Boundary terms in a cluster bound for the Hubbard model on the zigzag ladder at n = 3/4

Spin-½ electrons move on an infinite one-dimensional lattice. The bonds are of two types:
  α (first neighbours): j–(j+1), with t = 1
  β (second neighbours): j–(j+2), with t = −1
Each site has four bonds.

  H = −Σ_bonds t T_ij + Σ_sites U d_i,

with T_ij = Σ_σ (c†_iσ c_jσ + h.c.), n_i = n_i↑ + n_i↓ and d_i = n_i↑ n_i↓. Here U = 1. There are n = 3/4 electrons per site, and e is the ground-state energy per site.

Take 6 consecutive sites, numbered 1 to 6. Which equalities between the means of equivalent operators raise its lower bound on e most, once the weights of H's own terms are optimized?

Bounds are rounded outwards (lower ones down, upper ones up). Gaps and percentages come from the printed numbers.

Averaging a ground state over the lattice's symmetries keeps its energy and gives equivalent terms equal means. So if a cluster operator h has the same total coefficient, for each type of term, as one cell of H − μ Σ n_i, then e − 0.75μ = ⟨h⟩, which is at least the lowest level λ of h over all sectors of particle number and Sᶻ. Each bound has its own best μ, and a cluster's means refer to a mixture of the lowest states of h with the right density. The cluster has the bonds α 12 23 34 45 56, β 13 24 35 46. Equal weights give
  h = −0.2(T_12 + T_23 + T_34 + T_45 + T_56) + 0.25(T_13 + T_24 + T_35 + T_46) + (1/6)(d_1 + d_2 + d_3 + d_4 + d_5 + d_6) − μ[(1/6)(n_1 + n_2 + n_3 + n_4 + n_5 + n_6)],
and e ≥ −1.5204 at μ ≈ −0.65. The largest sector has 400 states. Some of the means that should agree are (uncertified)
  d_1 0.057, d_2 0.121, d_3 0.182;
  T_12 0.566, T_23 0.417, T_34 0.183;
  T_13 −0.985, T_24 −1.436;
  n_1 0.580, n_2 0.767, n_3 0.904.
The optimized weights, at μ = −1.07, round to
  h = −0.32(T_12 + T_56)/2 − 0.36(T_23 + T_45)/2 − 0.32 T_34 + 0.56(T_13 + T_46)/2 + 0.44(T_24 + T_35)/2 + 0.08(d_1 + d_6)/2 + 0.22(d_2 + d_5)/2 + 0.7(d_3 + d_4)/2 + 0.2(n_1 + n_6)/2 + 0.38(n_2 + n_5)/2 + 0.49(n_3 + n_4)/2.
With 0, 1, 2, … electrons the lowest levels are about 0.00, −0.31, −0.583, −0.622, −0.630, −0.628, −0.614, −0.39, −0.12, 0.33, 0.80, 1.93, 3.14. The proved minimum gives e ≥ −0.6302 − 1.07 × 0.75 = −1.4327. A separate certificate, not shown, has less rounded coefficients, and its own minimum over all particle numbers gives −1.4302.

Upper bounds come from trial states. Uncorrelated sites, filled at random so as to minimize just the on-site terms, have energy 0. A Hartree–Fock state with no appreciable local spins and about equal densities on all sites gives e ≤ −1.2483. Matrix-product states of bond dimension 16, 40 and 100 give e ≤ −1.1960, −1.2322 and −1.2527. A gap is the distance from a lower bound to −1.2527, relative to the energy 1.2527 gained over the uncorrelated sites.

If operators F and G are equivalent in the lattice, a multiple of F − G may be added to h, and the best one forces ⟨F⟩ = ⟨G⟩. Below, operators are averaged over the permutations generated by (1 6)(2 5)(3 4). We write S_i for the spin at i, X_ij = Σ_σ (c†_iσ c_jσ + h.c.) n_i,−σ, Y_ij = Σ_σ (c†_iσ c_jσ + h.c.)(n_i,−σ − n_j,−σ)², S_ij = ½ c†_i σ c_j + h.c. (σ being the Pauli matrices) and R_kij = c†_k↑ c†_k↓ (c_i↓ c_j↑ + c_j↓ c_i↑) + h.c. For the five types of operator whose means disagree most, among simple ones on up to three orbitals, imposing just the most violated relation gives
  T_14 − T_25, with mean 0.488: e ≥ −1.3703;
  n_2 T_14 − n_3 T_25, with mean 0.377: e ≥ −1.3904;
  Y_14 − Y_25, with mean 0.360: e ≥ −1.3957;
  n_2 T_36 − n_1 T_25, with mean 0.349: e ≥ −1.4033;
  X_36 − X_25, with mean 0.155: e ≥ −1.4047.
Each step below makes such trials and keeps the best, reoptimizing all coefficients.
step | F | G | ⟨F⟩, ⟨G⟩ before | both after | lower bound | its rise as a share of the starting gap
1 | T_14 | T_25 | −0.649, −1.137 | −0.692 | −1.3703 | 34%
2 | Y_12 | Y_23 | 0.247, 0.114 | 0.154 | −1.3682 | 1.2%
3 | X_34 | X_23 | 0.143, 0.085 | 0.127 | −1.3657 | 1.4%
4 | Y_13 | Y_24 | −0.633, −0.716 | −0.656 | −1.3653 | 0.2%
5 | R_256 | R_145 | −0.026, −0.080 | −0.066 | −1.3652 | 0.1%
6 | n_3 n_4 | n_1 n_2 | 0.541, 0.500 | 0.538 | −1.3650 | 0.1%
7 | S_2·S_15 | S_3·S_26 | 0.122, 0.055 | 0.059 | −1.3649 | 0.1%
8 | n_1 T_25 | n_2 T_36 | −0.523, −0.581 | −0.581 | −1.3648 | 0.1%

At step 3 the largest mismatch, 0.072 between n_1 T_25 and n_2 T_36, would have gained almost nothing, against 0.0025 for the one kept.

Optimizing the weights of H's terms imposes 7 relations and gives −1.4302. Whole families, with P_ij = c†_i↑ c†_i↓ c_j↓ c_j↑ + h.c., add to that:
family | more relations | lower bound | share of that gap closed
+ T_ij | 1 | −1.3703 | 34%
+ n_k T_ij | 14 | −1.3748 | 31%
+ S_k·S_ij | 14 | −1.3883 | 24%
+ Y_ij | 4 | −1.3937 | 21%
+ X_ij | 10 | −1.3964 | 19%
+ d_k T_ij | 14 | −1.3967 | 19%
+ R_kij | 14 | −1.3969 | 19%
+ n_k S_i·S_j | 14 | −1.4059 | 14%
+ S_i·S_j | 4 | −1.4071 | 13%
+ P_ij | 4 | −1.4129 | 10%
+ d_k S_i·S_j | 14 | −1.4175 | 7.2%
+ n_i n_j | 4 | −1.4225 | 4.3%
+ n_i d_j | 10 | −1.4225 | 4.3%
+ n_k n_i n_j | 4 | −1.4242 | 3.4%
+ d_i d_j | 4 | −1.4300 | 0.1%
+ the families on up to two orbitals together | 41 | −1.3635 | 38%
+ the families on up to three orbitals together | 129 | −1.3623 | 38%
The first eight families' largest mismatches at the optimized weights are T_14 −0.649 against T_25 −1.137; n_2 T_14 −0.374 against n_3 T_25 −0.751; S_1·S_34 −0.161 against S_2·S_45 −0.287; Y_14 −0.338 against Y_25 −0.698; X_36 −0.253 against X_25 −0.408; d_3 T_14 −0.039 against d_3 T_25 −0.098; R_245 0.292 against R_356 0.162; n_2 S_3·S_6 −0.037 against n_1 S_2·S_5 −0.115.
The last row took 9 s from a warm start, and the eight chosen relations reach 96% of its gain over their starting point.

The gap 0.1096 of the best bound splits among the terms of H by the difference of their uncertified means:
term | coefficient per site | mean in the bound | in the best trial state | part of the gap
d_i | 1 | 0.1133 | 0.1136 | 0.0003
T_ij on α bonds | −1 | 0.4057 | 0.4281 | −0.022
T_ij on β bonds | 1 | −1.0698 | −0.9383 | 0.132

Result: −1.3623 ≤ e ≤ −1.2527, a gap of 8.7%. The lower bound comes from adding the families on up to three orbitals together, by a separate certificate that is not shown.